Thermal magnetization of the spin-½ XY ferromagnet in a field on the hyperhoneycomb lattice at T = 10

The infinite hyperhoneycomb lattice has sites A, B, C and D in each cell (x,y,z). The bonds are A–B, A–B(0,−1,0), A–D(0,0,−1), B–C, C–D, C–D(−1,0,0) and their translates, where a bare letter means cell 0. Each site has Pauli matrices X, Y, Z, and H is the sum of −XᵢXⱼ − YᵢYⱼ over bonds and −2 Zᵢ over sites. Bound ⟨Z₁⟩, where spin 1 is on A, in any equilibrium state at temperature T = 10 that has all of H's symmetries.

Bounds are rounded outwards (lower ones down, upper ones up), unless marked "about". Gaps come from the printed numbers.

In equilibrium no local operator a can lower the free energy, which gives the energy–entropy balance ⟨a†[H,a]⟩/T ≥ ⟨a†a⟩ ln(⟨a†a⟩/⟨aa†⟩). The right side is convex, and so at least its tangent (1 + t)⟨a†a⟩ − c⟨aa†⟩ whenever c ≥ eᵗ.

Number the nearby sites 2 = B, 3 = B(0,−1,0), 4 = D(0,0,−1), 5 = A(0,1,0), 6 = C. Then [H, X₁] = 2iZ₁Y₂ + 2iZ₁Y₃ + 2iZ₁Y₄ − 4iY₁ and [H, Z₁] = 2iY₁X₂ − 2iX₁Y₂ + 2iY₁X₃ − 2iX₁Y₃ + 2iY₁X₄ − 2iX₁Y₄, and so on. Symmetry, with complex conjugation, reduces the averages needed below to m₁ = ⟨Z₁⟩, m₂ = ⟨X₁X₂⟩, m₃ = ⟨Z₁Z₂⟩, m₄ = ⟨X₁X₄⟩, m₅ = ⟨Z₁X₂X₃⟩, m₆ = ⟨Z₁X₂X₄⟩, m₇ = ⟨X₂X₃⟩ and m₈ = ⟨X₂X₄⟩. Each inequality is scaled to whole numbers.

For a lower bound:
a = X₂ + iY₂ + X₁ + iY₁ has ⟨a†a⟩ = 4 − 4m₁ + 4m₂, ⟨aa†⟩ = 4 + 4m₁ + 4m₂ and ⟨a†[H,a]⟩ = −16 + 24m₁ − 8m₃ + 8m₄ + 8m₅ + 8m₆, and with t = 0, c = 1 gives −2 + 13m₁ − m₃ + m₄ + m₅ + m₆ ≥ 0.
a = X₂ + iY₂ + Z₁X₂ + iZ₁Y₂ has ⟨a†a⟩ = 4 − 4m₃, ⟨aa†⟩ = 4 + 8m₁ + 4m₃ and ⟨a†[H,a]⟩ = −16 + 32m₂ + 16m₃ + 16m₄, and with t = 1/8, c = 17/15 gives −47 + 272m₁ + 96m₂ + 319m₃ + 48m₄ ≥ 0.
a = X₂ + iY₂ − X₁ − iY₁ has ⟨a†a⟩ = 4 − 4m₁ − 4m₂, ⟨aa†⟩ = 4 + 4m₁ − 4m₂ and ⟨a†[H,a]⟩ = −16 + 8m₁ + 32m₂ + 8m₃ + 8m₄ − 8m₅ − 8m₆, and with t = −1/8, c = 23/26 gives −203 + 1019m₁ + 411m₂ + 104m₃ + 104m₄ − 104m₅ − 104m₆ ≥ 0.
a = Z₂ + iX₁Y₂ − iY₁X₂ − Z₁ has ⟨a†a⟩ = 4 + 8m₂ − 4m₃, ⟨aa†⟩ = 4 − 8m₂ − 4m₃ and ⟨a†[H,a]⟩ = 16 + 48m₂ − 16m₃ + 16m₄ + 16m₇ + 16m₈, and with t = 1, c = 11/4 gives 23 − 166m₂ − 23m₃ + 8m₄ + 8m₇ + 8m₈ ≥ 0.
Added with weights 504, 1, 5, 13, these make −1771 + 11919m₁ − 7m₂ + 36m₃ + 1176m₄ − 16m₅ − 16m₆ + 104m₇ + 104m₈ ≥ 0. As no m exceeds 1 in size, m₁ ≥ 104/3973, about 0.026.

For an upper bound:
a = X₂ − iY₂ + X₁ − iY₁ has ⟨a†a⟩ = 4 + 4m₁ + 4m₂, ⟨aa†⟩ = 4 − 4m₁ + 4m₂ and ⟨a†[H,a]⟩ = 16 + 8m₁ + 32m₂ − 8m₃ + 8m₄ − 8m₅ − 8m₆, and with t = 1/2, c = 5/3 gives 17 − 89m₁ + 29m₂ − 6m₃ + 6m₄ − 6m₅ − 6m₆ ≥ 0.
a = X₂ − iY₂ − X₁ + iY₁ has ⟨a†a⟩ = 4 + 4m₁ − 4m₂, ⟨aa†⟩ = 4 − 4m₁ − 4m₂ and ⟨a†[H,a]⟩ = 16 + 24m₁ + 8m₃ + 8m₄ + 8m₅ + 8m₆, and with t = 1, c = 11/4 gives 23 − 83m₁ − 15m₂ + 4m₃ + 4m₄ + 4m₅ + 4m₆ ≥ 0.
Added with weights 1, 2, these make 63 − 255m₁ − m₂ + 2m₃ + 14m₄ + 2m₅ + 2m₆ ≥ 0. As no m exceeds 1 in size, m₁ ≤ 28/85, about 0.329.

Imposing this for every a on k connected sites, at 12 equally spaced t up to ±0.6875, with stationarity and positive density matrices on k + 1 sites, is a semidefinite program. Gaps are relative to the last interval's midpoint, 0.192.
k | shapes of k sites | unknown averages | m₁ ≥ | m₁ ≤ | gap | time
1 | 1 | 5 | −0.065 | 0.336 | 209% | 0.06 s
2 | 2 | 16 | 0.157 | 0.222 | 34% | 0.2 s
3 | 2 | 93 | 0.169 | 0.215 | 24% | 2 s

At k = 3, the range is [−1.000, 1.000] without the balance inequalities, [0.169, 0.332] with only the negative t, [0.141, 0.215] with only the positive t, and [0.168, 0.217] with four t up to ±0.5625. Leaving out stationarity changes neither end by as much as 0.001. At other temperatures, with the t spaced to suit, it is [0.048, 0.052] at T = 40, [0.093, 0.105] at T = 20, [0.260, 0.417] at T = 5 and [0.285, 0.665] at T = 5/2.